Gap of a valence-bond solid of spin 2

An infinite chain repeats the sites A, B, C, of spins 2, 2, 2. H = Σhᵢ has P(3) + 3P(4) on AB, 3P(3) + P(4) on BC and 3P(3) + 3P(4) on CA, where P(J) projects two neighbours on total spin J. Bound the bulk gap Δ.

All bounds are rounded outwards (lower ones down, upper ones up). The percentage width comes from the printed bounds, as does the percentage after “at least”, which is rounded down.

The ground state Ω has n = 2, 2, 2 spin-½ singlets on AB, BC, CA, which caps J at 2, 2, 2, and is unique by the AKLT argument. With x = Sᵢ·Sᵢ₊₁:
AB: J = 0, 1, 2, 3, 4 has x = −6, −5, −3, 0, 4, so h = −(x + 6)(x + 5)(x + 3)(x − 7)/630
BC: J = 0, 1, 2, 3, 4 has x = −6, −5, −3, 0, 4, so h = −(x + 6)(x + 5)(x + 3)(5x − 21)/630
CA: J = 0, 1, 2, 3, 4 has x = −6, −5, −3, 0, 4, so h = −(x + 6)(x + 5)(x + 3)(3x − 14)/420

Upper bounds. The single mode ΣuᵢSᵢᶻΩ is orthogonal to Ω. Sᵢᶻ raises a bond's total spin J by at most 1, so the bond costs K|uᵢ − uᵢ₊₁|², with K the product of the top J's probability, the mean squared matrix element and the first penalty. Correlations are ⟨SᵢᶻSⱼᶻ⟩ = (Sᵢ+1)(Sⱼ+1)/3 times −n/(n+2) for each bond between.
bond | J: probability | squared element | K | −n/(n+2)
AB | 0: 1/5, 1: 9/20, 2: 7/20 | 2 → 3: 4/5 | 7/25 | −1/2
BC | 0: 1/5, 1: 9/20, 2: 7/20 | 2 → 3: 4/5 | 21/25 | −1/2
CA | 0: 1/5, 1: 9/20, 2: 7/20 | 2 → 3: 4/5 | 21/25 | −1/2
For uᵢ = (−1)ⁱ a cell has energy 196/25 and squared norm 24, so Δ ≤ 49/150. Multiplying uᵢ by 2, 2, −1 on A, B, C changes these to 154/25 and 180/7, so Δ ≤ 0.240. Optimizing a plane wave that alters Ω's matrix-product tensors on 1, 2, 3 sites (18, 84, 366 parameters, 0.4 s) gives Δ ≤ 0.240, 0.201, 0.194 at a phase per cell of π. On 2 sites, waves with Sᶻ = 0, 1, 2 give 0.201, 0.201, 0.585.

On three sites the penalized spins of the two bonds overlap by 6j symbols. The lowest sectors of h₁ + h₂ with several states in which both bonds can be penalized:
sites | total spin | bond spins | overlaps | least nonzero level
ABC | 1 | 3 × 3 | [[1/5]] | 25E² − 100E + 72 = 0, E = (10 − 2√7)/5
ABC | 2 | 3,4 × 3,4 | [[1/2,3√7/70], [3√7/70,1/70]] | 30625E⁴ − 245000E³ + 646825E² − 633600E + 199584 = 0, E = 0.6391
ABC | 3 | 3,4 × 3,4 | [[7/10,√21/14], [√21/14,1/14]] | 1225E⁴ − 9800E³ + 23818E² − 18972E + 3240 = 0, E = 0.2322
ABC | 4 | 3,4 × 3,4 | [[1/2,√77/14], [√77/14,3/14]] | 49E³ − 392E² + 842E − 540 = 0, E = 1.303
BCA | 1 | 3 × 3 | [[1/5]] | 12/5
BCA | 2 | 3,4 × 3,4 | [[1/2,3√7/70], [3√7/70,1/70]] | 0.9560
BCA | 3 | 3,4 × 3,4 | [[7/10,√21/14], [√21/14,1/14]] | 1225E⁴ − 12250E³ + 37104E² − 37341E + 9720 = 0, E = 0.3976
BCA | 4 | 3,4 × 3,4 | [[1/2,√77/14], [√77/14,3/14]] | 49E³ − 490E² + 1416E − 1125 = 0, E = 1.312
CAB | 1 | 3 × 3 | [[1/5]] | 25E² − 100E + 72 = 0, E = (10 − 2√7)/5
CAB | 2 | 3,4 × 3,4 | [[1/2,3√7/70], [3√7/70,1/70]] | 0.6563
CAB | 3 | 3,4 × 3,4 | [[7/10,√21/14], [√21/14,1/14]] | 1225E⁴ − 12250E³ + 40668E² − 48033E + 9720 = 0, E = 0.2522
CAB | 4 | 3,4 × 3,4 | [[1/2,√77/14], [√77/14,3/14]] | 49E³ − 490E² + 1476E − 1305 = 0, E = 1.590
Over all sectors, listed or not, the nonzero levels are at least 0.2321 on ABC; 0.3975 on BCA; 0.2522 on CAB. As H² ≥ Σ(hᵢ + hᵢ₊₁)² − Σhᵢ², and h² is at most its largest weight times h, H² ≥ γH holds with γ, set by AB, equal to 0.2522 + 0.2321 − 3, which is not positive.

Lower bounds. Let εₘ be the least nonzero level of m consecutive terms with open ends. Terms more than 1 apart commute, so their products are ≥ 0, and ‖h‖ ≤ 3. Squaring the block and adding its translates, as Knabe did, then gives Δ ≥ (mεₘ − 3)/(m − 1), which no length below makes positive. More flexibly, a semidefinite program makes Σᵢⱼhᵢhⱼ/(m − |i − j|) − γΣhᵢ/m + Y⊗1 − 1⊗Y ≥ 0 on the block, where Y acts on the excited states of m − 1 terms, within each total spin. Over all translates Y cancels and only distant products are missing, so H² ≥ γH and Δ ≥ γ.
m | largest matrix | εₘ ≥ | its total spin and sites | unknowns in Y | γ | seconds
2 | 5 | 0.2321 | 3, ABC | 6 | fails (≈ −1.4) | 0.05
3 | 17 | 0.2144 | 2, CABC | 99 | fails (≈ −0.049) | 0.2
4 | 70 | 0.2291 | 3, BCABC | 1656 | 0.163 | 2
5 | 295 | 0.2235 | 2, ABCABC | – | not run | 0.5

What mattered at m = 4. Each version of that inequality is limited by a worst block state (uncertified), whose products at distance 0, 1, … add up to about the best γ, in units of its energy. With Y = 0 it has 21, 32, 39, 8% of its energy on successive terms, whereas Y forces equal shares, on average over where the block starts.
version | % of its energy in the leading parts of h | products by distance | γ
Y = 0 | AB(3): 38, CA(3): 28, BC(3): 26, CA(4): 3, the rest: 5 | 2.183, −2.692, 0.295, 0.004 | none
no products beyond distance 1 | AB(3): 37, CA(3): 25, BC(3): 25, BC(4): 5, the rest: 8 | 2.172, −2.508 | none
full | AB(3): 57, CA(3): 19, BC(3): 19, BC(4): 2, the rest: 3 | 1.806, −1.876, 0.224, 0.009 | 0.163

So 0.163 ≤ Δ ≤ 0.194, a width of 16% of the upper bound. The bound from the best explicit u above is too high by at least 23%.